Laser alignment of difluoro(dimethyl)silane at 100 GW/cm²

Treat difluoro(dimethyl)silane (SMILES C[Si](C)(F)F) as a rigid rotor with polarizabilities 8.22, 7.09 and 6.72 Å³ along its principal axes of inertia a, b and c (B3LYP/def2-SVPD), in a linearly polarized, nonresonant laser. With no angular momentum about the polarization, a state is a function of the polarization's direction n = (x, y, z) in that frame. In GHz, with L = −i n×∇ on the unit sphere, rounded rotational constants, a coupling of 0.3163 per Å³·GW/cm² and an isotropic shift dropped,

H = 3.687 L_x² + 3.371 L_y² + 3.309 L_z² − 47.4x² − 11.7y².

Ignoring nuclear spin, bound the ground level E, the distance δ to the lowest level that is odd under n → −n, and the alignment ⟨x²⟩. All claims are about this model, not about experiment.

Bounds, including derived ones, are rounded outwards (lower ones down, upper ones up). Percentages come from the printed numbers.

Write X = x², Y = y² and Z = z², so that X + Y + Z = 1. Since ‖(iL_x − w·yz)ψ‖² ≥ 0, L_x² ≥ w(Z − Y) − w²YZ for any real w, and cyclically for the other axes. The choices w = (−0.46, 3.11, −2.66) give

3.687 L_x² ≥ −1.69602(Z − Y) − 0.7801692YZ,
3.371 L_y² ≥ 10.48381(X − Z) − 32.6046491ZX,
3.309 L_z² ≥ −8.80194(Y − X) − 23.4131604XY,

so H ≥ U ≈ −28.114X − 18.806Y − 12.18Z − 0.78YZ − 32.605ZX − 23.413XY. A quadratic on a triangle is lowest at a corner, or at a stationary point of an edge or of the inside. The corners give −28.114, −18.806 and −12.180, and the stationary points −30.245 at (0.744, 0, 0.256) and −30.239 at (0.699, 0.301, 0). Hence E ≥ −30.25, where the potential alone gives −47.4.

The table shows what each square is worth, with the other w's optimized again. If the w's add to zero, U is the local energy of the exponential of a quadratic form, as in Barta's method. Slack is the distance to the best upper bound below, −27.989221898, relative to the zero-point energy 19.4.

choice | bound | slack
all three free | −30.25 | 12%
sum zero: (−0.45, 3.1, −2.65) | −30.25 | 12%
without 3.687 L_x² | −30.31 | 12%
without 3.371 L_y² | −36.34 | 43%
without 3.309 L_z² | −35.14 | 37%

Here the third free parameter gains almost nothing over Barta's form.

From above, |x|² has ⟨x²⟩ = 5/7 and energy 6.68·4/3 − 47.4·5/7 − 11.7/7, so E ≤ −26.62, too high by 7.1% of the zero-point energy. To converge, keep the spherical harmonics of one parity up to degree J (Ritz's upper bound), and among the rest replace the potential by −47.4. That lowers H and leaves only degree J + 2 coupled, while higher degrees lie above 3.309(J + 4)(J + 5) − 47.4.

J (even, odd) | E | odd level | δ | time
0, 1 | [−37, −19] | [−29.6, −24.0] | [−11, 13] | 9 ms
2, 3 | [−28.22, −27.48] | [−27.20, −27.09] | [0.28, 1.13] | 10 ms
4, 5 | [−27.9904, −27.9830] | [−27.17251, −27.17192] | [0.8104, 0.8185] | 10 ms
6, 7 | [−27.989225, −27.989200] | [−27.1724356, −27.1724343] | [0.816764, 0.816791] | 20 ms
8, 9 | [−27.989221931, −27.989221898] | [−27.172435453, −27.172435449] | [0.816786, 0.816787] | 30 ms

This passes the three squares at J = 2. Without the laser δ would be 6.68, so it is now 0.12 of that. E is concave in the coefficient 47.4 of −x², with slope −⟨x²⟩. It is at least −27.6464 at 46.9 and −28.3334 at 47.9, and at most −27.9892 midway. So (−27.6464 + 27.9892)/0.5 ≤ ⟨x²⟩ ≤ (−27.9892 + 28.3334)/0.5, and the a axis of difluoro(dimethyl)silane has 0.6856 ≤ ⟨x²⟩ ≤ 0.6884. The last Ritz state has means (0.687, 0.169, 0.144) for (X, Y, Z), uncertified.

Gaps and ratios use the printed bounds unless stated. Intermediate decimals and uncertified values are each rounded from full precision.